Casimir bounds for Mn₁₂ as a 12-site fragment of the face-centred cubic lattice

Sites 1, 3, 5, 8, 10, 12 are Mn³⁺ (s = 2); sites 2, 4, 6, 7, 9, 11 are Mn⁴⁺ (s = 3/2). H = Σ J Sᵢ·Sⱼ over 30 bonds (model values, cm⁻¹):
J = 30 on 1–7, 2–5, 2–6, 2–7, 2–8, 3–6, 5–7, 5–11, 6–8, 6–11, 6–12, 7–10, 7–11, 8–11
J = 20 on 1–2, 1–4, 2–3, 3–9, 4–10, 9–12, 10–11, 11–12
J = −10 on 4–5, 5–6, 7–8, 8–9
J = −8 on 1–5, 3–8, 5–10, 8–12
Bound E₀, the lowest of its 6.4×10⁷ energies, by splitting H into solvable pieces.

Bounds are rounded outwards (lower ones down, upper ones up). Gaps, the slack and its shares come from the printed numbers.

If H is a sum of pieces, E₀ is at least the sum of their lowest eigenvalues. S(A) sums the spins on the sites A, so S(A)² = Σ s(s+1) + 2Σ Sᵢ·Sⱼ. Two such spins of sizes a and b, coupled to c (written a ⊗ b → c), have S(A)·S(B) = [c(c+1) − a(a+1) − b(b+1)]/2. Images are under the 4 symmetries generated by (1 3)(4 9)(5 8)(6 7)(10 12) and (1 10)(2 11)(3 12).

Minimizing each bond, E₀ ≥ −8×20×(3/2)×(2 + 1) − 4×8×2×2 − 10×30×(3/2)×(2 + 1) − 4×30×(3/2)×(3/2 + 1) − 4×10×(3/2)×2 = −2768. That would need S₂·S(1,3,5,6,7,8) = −4×4.5 − 2×3.75 = −25.5, below its minimum −18.

A star is a site with some of its neighbours. A linear program shares the couplings among stars:
  30 S₆·S(2,3,8,11,12) ≥ −30×(3/2)×(9 + 1) = −450; likewise S₇·S(1,2,5,10,11)
  20 S₂·S(1,3,5,8) ≥ −20×(3/2)×(8 + 1) = −270; likewise S₁₁·S(5,8,10,12)
  10 S₂·S(5,8) ≥ −10×(3/2)×(4 + 1) = −75; likewise S₁₁·S(5,8)
  20 S₄·S(1,10) ≥ −20×(3/2)×(4 + 1) = −150; likewise S₉·S(3,12)
  −8 S₁·S₅ ≥ −8×2×2 = −32; likewise S₃·S₈, S₅·S₁₀ and S₈·S₁₂
  −10 S₄·S₅ ≥ −10×(3/2)×2 = −30; likewise S₈·S₉
  −10 S₅·S₆ ≥ −10×2×(3/2) = −30; likewise S₇·S₈
Pairs in several pieces get their full J: 20 + 10 = 30 on 2–5 (and pairs equivalent by symmetry). So E₀ ≥ −2×450 − 2×270 − 2×75 − 2×150 − 4×32 − 2×30 − 2×30 = −2138. No weights do better: ⟨Sᵢ·Sⱼ⟩ = −3 on 1–2, 5–7; −3.75 on 1–4, 1–7, 2–5; 4 on 1–5; −2.25 on 2–6; 3 on 4–5, 5–6 (and images) obeys all such inequalities at this energy. But it makes S(1,2,7)² = 13.5 + 2×(−3 − 3.75 − 2.25) = −4.5, below its minimum 0.

Adding triangles and tetrahedra:
  10 S₆·S(3,8,12) ≥ −10×(3/2)×(6 + 1) = −105; likewise S₇·S(1,5,10)
  10 S(1,2,7)² ≥ 0; likewise S(2,3,6)², S(6,11,12)² and S(7,10,11)²
  20 S₂·S(5,8) ≥ −20×(3/2)×(4 + 1) = −150; likewise S₁₁·S(5,8)
  5 S(2,5,7)² ≥ 0; likewise S(2,6,8)², S(5,7,11)² and S(6,8,11)²
  20 S₄·S(1,10) ≥ −20×(3/2)×(4 + 1) = −150; likewise S₉·S(3,12)
  −8 S₁·S₅ ≥ −8×2×2 = −32; likewise S₃·S₈, S₅·S₁₀ and S₈·S₁₂
  −10 S₄·S₅ ≥ −10×(3/2)×2 = −30; likewise S₈·S₉
  −10 S₅·S₆ ≥ −10×2×(3/2) = −30; likewise S₇·S₈
Pairs in several pieces get their full J: 20 + 10 = 30 on 1–7, 2–5, 2–6; 3×10 = 30 on 5–7 (and pairs equivalent by symmetry). Subtract the squares' s(s+1) terms, 120×3.75 + 60×6 = 810. So E₀ ≥ −2×105 − 2×150 − 2×150 − 4×32 − 2×30 − 2×30 − 810 = −1868. Bicliques such as S(2,11)·S(5,6,7,8) gain nothing.

S(A)², S(B)² and S(A)·S(B) commute, so mixed pieces are solvable too, bonded or not:
  30 S₆·S(2,3,8,11,12) + 6 S(2,3,8,11,12)² is least at 3/2 ⊗ 3 → 3/2: 30×(−6) + 6×12 = −108 [2 images]
  −12 S₁·S(5,10,11) + 4 S(5,10,11)² is least at 2 ⊗ 5/2 → 9/2: −12×5 + 4×8.75 = −25 [4 images]
  −15 S₅·S(1,4,10) + 6 S(1,4,10)² is least at 2 ⊗ 5/2 → 9/2: −15×5 + 6×8.75 = −22.5 [2 images]
  8 S₁·S₄ ≥ −8×(3/2)×(2 + 1) = −36; likewise S₃·S₉, S₄·S₁₀ and S₉·S₁₂
  −S₁·S₅ ≥ −2×2 = −4; likewise S₃·S₈, S₅·S₁₀ and S₈·S₁₂
  10 S₂·S₅ ≥ −10×(3/2)×(2 + 1) = −45; likewise S₂·S₈, S₅·S₁₁ and S₈·S₁₁
  −24 S₂·S₁₁ ≥ −24×(3/2)×(3/2) = −54
  5 S₄·S₅ ≥ −5×(3/2)×(2 + 1) = −22.5; likewise S₈·S₉
  −10 S₅·S₆ ≥ −10×2×(3/2) = −30; likewise S₇·S₈
Pairs in several pieces get their full J: 12 + 8 = 20 on 1–2, 1–4; 12 + 8 − 1 − 12 − 15 = −8 on 1–5; 2×12 − 2×12 = 0 on 1–10; 12 − 12 = 0 on 1–11; 12 + 10 + 8 = 30 on 2–5; 2×12 − 24 = 0 on 2–11; 5 − 15 = −10 on 4–5 (and pairs equivalent by symmetry). Subtract the squares' s(s+1) terms, 52×3.75 + 92×6 = 747. So E₀ ≥ −2×108 − 4×25 − 2×22.5 − 4×36 − 4×4 − 4×45 − 54 − 2×22.5 − 2×30 − 747 = −1607.

Any state's mean energy bounds E₀ from above. A collinear state with 2, 4, 6, 7, 9, 11 down frustrates 2–6, 2–7, 4–5, 5–6, 6–11, 7–8, 7–11, 8–9 and gives −10×90 − 8×60 − 4×32 + 4×30 + 4×67.5 = −1118. In a coupled state Sᵢ acts as gᵢS(A) (projection theorem), with g = 1 at first. Joining A to B adds the energy K times the product S(A)·S(B), where K = Σ J gᵢgⱼ over the bonds between them:
  Align S(1,10) to 4: g = 1/2.
  Align S(2,11) to 3: g = 1/2.
  Align S(3,12) to 4: g = 1/2.
  S(3,12) with S₉, 4 ⊗ 3/2 → 5/2: product (8.75 − 20 − 3.75)/2 = −7.5, K = 2×20×(1/2) = 20, energy −150; g scales by (20 − 7.5)/8.75 = 10/7 and −3/7.
  S(3,9,12) with S₈, 5/2 ⊗ 2 → 9/2: product (24.75 − 8.75 − 6)/2 = 5, K = −2×8×(5/7) − 10×(−3/7) = −50/7, energy −250/7; g scales by (8.75 + 5)/24.75 = 5/9 and 4/9.
  S(1,10) with S₄, 4 ⊗ 3/2 → 5/2: product (8.75 − 20 − 3.75)/2 = −7.5, K = 2×20×(1/2) = 20, energy −150; g scales by (20 − 7.5)/8.75 = 10/7 and −3/7.
  S(1,4,10) with S₅, 5/2 ⊗ 2 → 9/2: product (24.75 − 8.75 − 6)/2 = 5, K = −2×8×(5/7) − 10×(−3/7) = −50/7, energy −250/7; g scales by (8.75 + 5)/24.75 = 5/9 and 4/9.
  S(3,8,9,12) with S₆, 9/2 ⊗ 3/2 → 3: product (12 − 24.75 − 3.75)/2 = −8.25, K = 2×30×(25/63) + 30×(4/9) = 260/7, energy −2145/7; g scales by (24.75 − 8.25)/12 = 11/8 and −3/8.
  S(1,4,5,10) with S₇, 9/2 ⊗ 3/2 → 3: product (12 − 24.75 − 3.75)/2 = −8.25, K = 2×30×(25/63) + 30×(4/9) = 260/7, energy −2145/7; g scales by (24.75 − 8.25)/12 = 11/8 and −3/8.
  S(1,4,5,7,10) with S(3,6,8,9,12), 3 ⊗ 3 → 6: product (42 − 12 − 12)/2 = 9, K = −2×10×(−3/8)×(11/18) = 55/12, energy 41.25; g scales by 1/2 and 1/2.
  S(1,3…10,12) with S(2,11), 6 ⊗ 3 → 3: product (12 − 42 − 12)/2 = −21, K = 4×20×(275/1008)×(1/2) + 4×30×(11/36)×(1/2) + 4×30×(−3/16)×(1/2) = 4535/252, energy −4535/12.
So E₀ ≤ −2×150 − 2×250/7 − 2×2145/7 + 41.25 − 4535/12 = −27740/21, with S = 3.

method | certified E₀ | relative gap to −1386.9
30 bonds | ≥ −2768.0 | 99.6%
+ 520 stars | ≥ −2138.0 | 54%
+ 28 triangles and tetrahedra | ≥ −1868.0 | 35%
+ 94 bicliques | ≥ −1868.0 | 35%
25 pieces as above | ≥ −1607.0 | 16%
best mixed pieces found on pairs, ≤ 6 connected sites, stars or bicliques (0.4 s) | ≥ −1465.6 | 5.7%
SDP, ⟨O†O⟩ ≥ 0 for O linear in the spins (24 moments, <0.1 s) | ≥ −1842.3 | 33%
SDP, O quadratic (651 moments, 0.5 s) | ≥ −1400.4 | 0.97%
collinear | ≤ −1118.0 | 19%
coupled | ≤ −1320.9 | 4.8%
matrix-product state (80 multiplets kept, S = 3, 3 s) | ≤ −1386.9 | 0

Uncertified ⟨Sᵢ·Sⱼ⟩, averaged over images, in the matrix-product state (coupled state in brackets): −2.37 (−2.86) on 1–2, −3.70 (−3.75) on 1–4, 3.59 (3.57) on 1–5, −3.34 (−3.27) on 1–7, −3.15 (−3.21) on 2–5, 0.88 (1.97) on 2–6, −2.55 (−2.14) on 4–5, 0.12 (−2.06) on 5–6, −2.70 (−3.67) on 5–7. The last split's slack, −1386.9 + 1607 = 220.1, divides among its pieces by how far their means in that state (from unrounded correlations) exceed their minima:
piece | mean | minimum | share with images
−10 S₅·S₆ | −1 | −30 | 26%
10 S₂·S₅ | −31.5 | −45 | 25%
8 S₁·S₄ | −29.6 | −36 | 12%
−12 S₁·S(5,10,11) + 4 S(5,10,11)² | −18.9 | −25 | 11%
30 S₆·S(2,3,8,11,12) + 6 S(2,3,8,11,12)² | −96.5 | −108 | 10%
5 S₄·S₅ | −12.8 | −22.5 | 9%
−15 S₅·S(1,4,10) + 6 S(1,4,10)² | −16.5 | −22.5 | 5%
−24 S₂·S₁₁ | −51.8 | −54 | 1%
−S₁·S₅ | −3.6 | −4 | 1%